Is the CCSD density matrix that of any state? Diphosphorus (P₂) at 2.7 Å, (10e, 8o)

The bond is stretched from 1.89 to 2.7 Å. H is the Coulomb Hamiltonian of 10 electrons in the 8 natural orbitals of a ¹Ag CASSCF/cc-pVDZ solution, with 10 inner orbitals (3 ag, 1 b₂g, 1 b₃g, 3 b₁u, 1 b₂u, 1 b₃u) kept full. This finite model is defined by its integrals in double precision, and its lower bounds say nothing about the continuum.

Orbitals (D2h labels; main atomic weights):
1 (ag): mainly s (σ); P 3s 94%
2 (b₁u): mainly s (σ); P 3s 90%
3 (ag): σ; P 3p 100%
4 (b₂u), 5 (b₃u): π; P 3p 100%
6 (b₂g), 7 (b₃g): π*; P 3p 100%
8 (b₁u): σ*; P 3p 95%

The determinant Φ with occupations |22222000⟩ lies at −681.2423 hartree. E is H's lowest singlet eigenvalue, in millihartree (mEh) from there, and −E will be called the correlation energy. Which positivity conditions do the CCSD moments break, and does that take the CCSD energy below E?

Energy bounds are rounded outwards (lower ones down, upper ones up), and the Hartree–Fock, MP2, CCSD and CCSD(T) energies towards E. The bounds' gaps, and the percentages that follow, come from the printed numbers.

⟨H⟩ is linear in the one- and two-electron density matrices (the moments), so its minimum under conditions that every state obeys is a lower bound, here certified in interval arithmetic. The minimizing moments are called the optimum. With annihilators a, occupations n = a†a and their total N, ⟨B†B⟩ ≥ 0 for any linear combination B of monomials aa (D), a†a† (Q) or a†a (G). For aaa (T1) or a†aa (T2), the three-electron terms cancel in ⟨B†B + BB†⟩ ≥ 0. The moments are spin-invariant, and obey the sum rules ⟨X(N − 10)⟩ = ⟨XS_z⟩ = 0 for X = 1 or a†a.

Full CI (176 ¹Ag functions) gives a state Ψ with the leading weights |22222000⟩ 0.510, |22211110⟩ 0.111, |22220200⟩ 0.110, |22202020⟩ 0.110, |22200220⟩ 0.037, |22121101⟩ 0.025. Ψ proves E ≤ −217.03 and is numerically exact, so a lower bound's gap to that is its own slack. MP2, CCSD (iterated from the CISD amplitudes) and CCSD(T) are floating-point values for the same H, on the restricted Hartree–Fock solution that Φ relaxes to. Its HOMO–LUMO gap is 0.24 hartree. In mEh from Φ, it lies at −0.98, MP2 at −247.47, CCSD at −220.23 and CCSD(T) at −222.00.

The CCSD moments are symmetrized matrix elements between its left (Λ) and right states. They obey the sum rules and give its energy, but since the two states differ, squares need not be positive. Like the optima, they are uncertified. In this selection, n with no arrow counts both spins, and S is an orbital's spin.
rounded mean of | Ψ | CCSD | DQG+T1+T2 | DQG
n₁ | 1.996 | 1.998 | 1.996 | 1.990
n₂ | 1.993 | 1.997 | 1.991 | 1.985
n₃ | 1.838 | 1.779 | 1.836 | 1.838
n₄, n₅ | 1.502 | 1.200 | 1.519 | 1.507
n₆, n₇ | 0.501 | 0.801 | 0.484 | 0.505
n₈ | 0.167 | 0.225 | 0.170 | 0.163
a†₇↑a†₇↓a₄↓a₄↑ | −0.335 | −0.361 | −0.331 | −0.332
a†₈↑a†₈↓a₃↓a₃↑ | −0.192 | −0.219 | −0.192 | −0.200
a†₈↑a†₈↓a₂↓a₂↑ | −0.035 | −0.031 | −0.036 | −0.049
S₄·S₅ | −0.079 | −0.152 | −0.079 | −0.084
S₄·S₆ | −0.035 | −0.173 | −0.031 | −0.058

An eigenvalue is the least value of a condition's mean square over B with coefficients of norm 1. For the CCSD moments:
condition | eigenvalue | its operator B
D | −0.12 | 0.59 a₇↓a₆↑ + 0.59 a₇↑a₆↓ + 0.38 a₅↓a₄↑ + 0.38 a₅↑a₄↓ + …
Q | −0.12 | 0.59 a†₄↑a†₅↓ + 0.59 a†₄↓a†₅↑ + 0.38 a†₆↑a†₇↓ + 0.38 a†₆↓a†₇↑ + …
G | −0.22 | 0.38 a†₄↑a₆↑ + 0.38 a†₄↓a₆↓ − 0.38 a†₅↑a₇↑ − 0.38 a†₅↓a₇↓ − 0.32 a†₆↑a₄↑ + …
T1 | −0.17 | 0.76 a₇↑a₆↓a₆↑ − 0.49 a₆↓a₅↑a₄↑ + 0.37 a₆↑a₅↑a₄↓ − 0.15 a₇↑a₄↓a₄↑ + 0.12 a₆↑a₅↓a₄↑ + …
T2 | −0.33 | 0.45 a†₅↑a₇↑a₆↑ + 0.37 a†₅↓a₇↓a₆↑ − 0.36 n₆↑a₄↑ − 0.32 n₇↑a₄↑ − 0.29 n₇↓a₄↑ + …

CCSD violates D, for example on orbitals 4, 5 [π] and 6, 7 [π*]. Take B₁ = a₅↑a₄↑ and B₂ = a₇↑a₆↑.
rounded mean of | Ψ | CCSD
B₁†B₁ = n₄↑n₅↑ | 0.559 | 0.225
B₂†B₂ = n₆↑n₇↑ | 0.058 | 0.025
B₁†B₂ = a†₄↑a†₅↑a₇↑a₆↑ | −0.055 | −0.219
In the last column the cross term's size exceeds the Cauchy–Schwarz limit √(0.225×0.025) = 0.075. For B = B₁ + B₂, ⟨B†B⟩ = 0.225 + 0.025 − 2×0.219 = −0.188, against 0.507 in Ψ.

CCSD violates Q, for example on orbitals 4, 5 [π] and 6, 7 [π*]. Take B₁ = a†₆↑a†₇↑ and B₂ = a†₄↑a†₅↑.
rounded mean of | Ψ | CCSD
B₁†B₁ = (1−n₆↑)(1−n₇↑) = 1 − n₆↑ − n₇↑ + n₆↑n₇↑ | 0.557 | 0.224
B₂†B₂ = (1−n₄↑)(1−n₅↑) = 1 − n₄↑ − n₅↑ + n₄↑n₅↑ | 0.057 | 0.025
B₁†B₂ = a₇↑a₆↑a†₄↑a†₅↑ = a†₄↑a†₅↑a₇↑a₆↑ | −0.055 | −0.219
In the last column the cross term's size exceeds the Cauchy–Schwarz limit √(0.224×0.025) = 0.075. For B = B₁ + B₂, ⟨B†B⟩ = 0.224 + 0.025 − 2×0.219 = −0.189, against 0.504 in Ψ.

CCSD violates G, for example on orbitals 4, 5 [π] and 6, 7 [π*]. Take B₁ = a†₇↓a₅↓ and B₂ = a†₄↑a₆↑.
rounded mean of | Ψ | CCSD
B₁†B₁ = n₅↓(1−n₇↓) = n₅↓ − n₅↓n₇↓ | 0.596 | 0.332
B₂†B₂ = (1−n₄↑)n₆↑ = n₆↑ − n₄↑n₆↑ | 0.096 | 0.133
B₁†B₂ = a†₅↓a₇↓a†₄↑a₆↑ = a†₄↑a†₅↓a₇↓a₆↑ | −0.189 | −0.305
In the last column the cross term's size exceeds the Cauchy–Schwarz limit √(0.332×0.133) = 0.210. For B = B₁ + B₂, ⟨B†B⟩ = 0.332 + 0.133 − 2×0.305 = −0.145, against 0.314 in Ψ.

CCSD violates T1, for example on orbitals 4, 5 [π], 6, 7 [π*] and 8 [σ*]. Take B₁ = a₈↑a₇↑a₆↑ and B₂ = a₈↑a₅↑a₄↑ (braces are anticommutators).
rounded mean of | Ψ | CCSD
{B₁†, B₁} = n₆↑n₇↑n₈↑ + (1−n₆↑)(1−n₇↑)(1−n₈↑) = 1 − n₆↑ − n₇↑ − n₈↑ + n₆↑n₇↑ + n₆↑n₈↑ + n₇↑n₈↑ | 0.520 | 0.116
{B₂†, B₂} = n₄↑n₅↑n₈↑ + (1−n₄↑)(1−n₅↑)(1−n₈↑) | 0.077 | 0.087
{B₁†, B₂} = [n₈↑ + (1−n₈↑)]a†₆↑a†₇↑a₅↑a₄↑ = a†₆↑a†₇↑a₅↑a₄↑ | −0.055 | −0.219
In the last column the cross term's size exceeds the Cauchy–Schwarz limit √(0.116×0.087) = 0.100. For B = B₁ + B₂, ⟨B†B + BB†⟩ = 0.116 + 0.087 − 2×0.219 = −0.235, against 0.487 in Ψ.

CCSD violates T2, for example on orbitals 3 [σ], 4, 5 [π] and 6, 7 [π*]. Take B₁ = a†₃↓a₇↑a₆↑ and B₂ = a†₃↓a₅↑a₄↑.
rounded mean of | Ψ | CCSD
{B₁†, B₁} = (1−n₃↓)n₆↑n₇↑ + n₃↓(1−n₆↑)(1−n₇↑) = n₃↓ − n₃↓n₆↑ − n₃↓n₇↑ + n₆↑n₇↑ | 0.539 | 0.128
{B₂†, B₂} = (1−n₃↓)n₄↑n₅↑ + n₃↓(1−n₄↑)(1−n₅↑) | 0.058 | 0.074
{B₁†, B₂} = [(1−n₃↓) + n₃↓]a†₆↑a†₇↑a₅↑a₄↑ = a†₆↑a†₇↑a₅↑a₄↑ | −0.055 | −0.219
In the last column the cross term's size exceeds the Cauchy–Schwarz limit √(0.128×0.074) = 0.097. For B = B₁ + B₂, ⟨B†B + BB†⟩ = 0.128 + 0.074 − 2×0.219 = −0.236, against 0.487 in Ψ.

The lower bounds L are:
conditions | L | gap over −E | seconds
DQ | −1168.09 | 438% | 0.03
DQG | −230.45 | 6.2% | 0.06
DQG+T1 | −226.48 | 4.4% | 0.1
DQG+T1+T2 | −219.46 | 1.1% | 0.6
Each comes with an identity ⟨H⟩ − L = a sum of squares, which holds for any moments that obey the sum rules. Split by condition, the certificates found give, in mEh:
certificate | moments | D | Q | G | T1 | T2 | rounding | ⟨H⟩ − L
DQ | Ψ | 59.01 | 892.04 | – | – | – | 0.01 | 951.06
DQ | CCSD | 80.05 | 867.81 | – | – | – | 0.00 | 947.86
DQG | Ψ | 0.21 | 3.74 | 9.46 | – | – | 0.01 | 13.42
DQG | CCSD | −0.54 | −3.61 | 14.36 | – | – | 0.01 | 10.22
DQG+T1 | Ψ | 0.00 | 2.63 | 4.27 | 2.54 | – | 0.01 | 9.45
DQG+T1 | CCSD | 0.00 | −4.65 | 12.23 | −1.33 | – | 0.00 | 6.25
DQG+T1+T2 | Ψ | 0.00 | 0.31 | 0.04 | 0.00 | 2.06 | 0.02 | 2.43
DQG+T1+T2 | CCSD | 0.00 | −4.24 | 0.06 | 0.00 | 3.40 | 0.01 | −0.77

Only DQG+T1+T2 shows that CCSD is below E, and puts it at least 0.77 mEh below (about 0.35% of −E). The most negative term of the DQG+T1+T2 certificate is from Q. Only DQG+T1+T2 shows that CCSD(T) is below E, and puts it at least 2.54 mEh below (about 1.2% of −E). DQG already shows that MP2 is below E, and DQG+T1+T2 puts it at least 28.01 mEh below (about 13% of −E).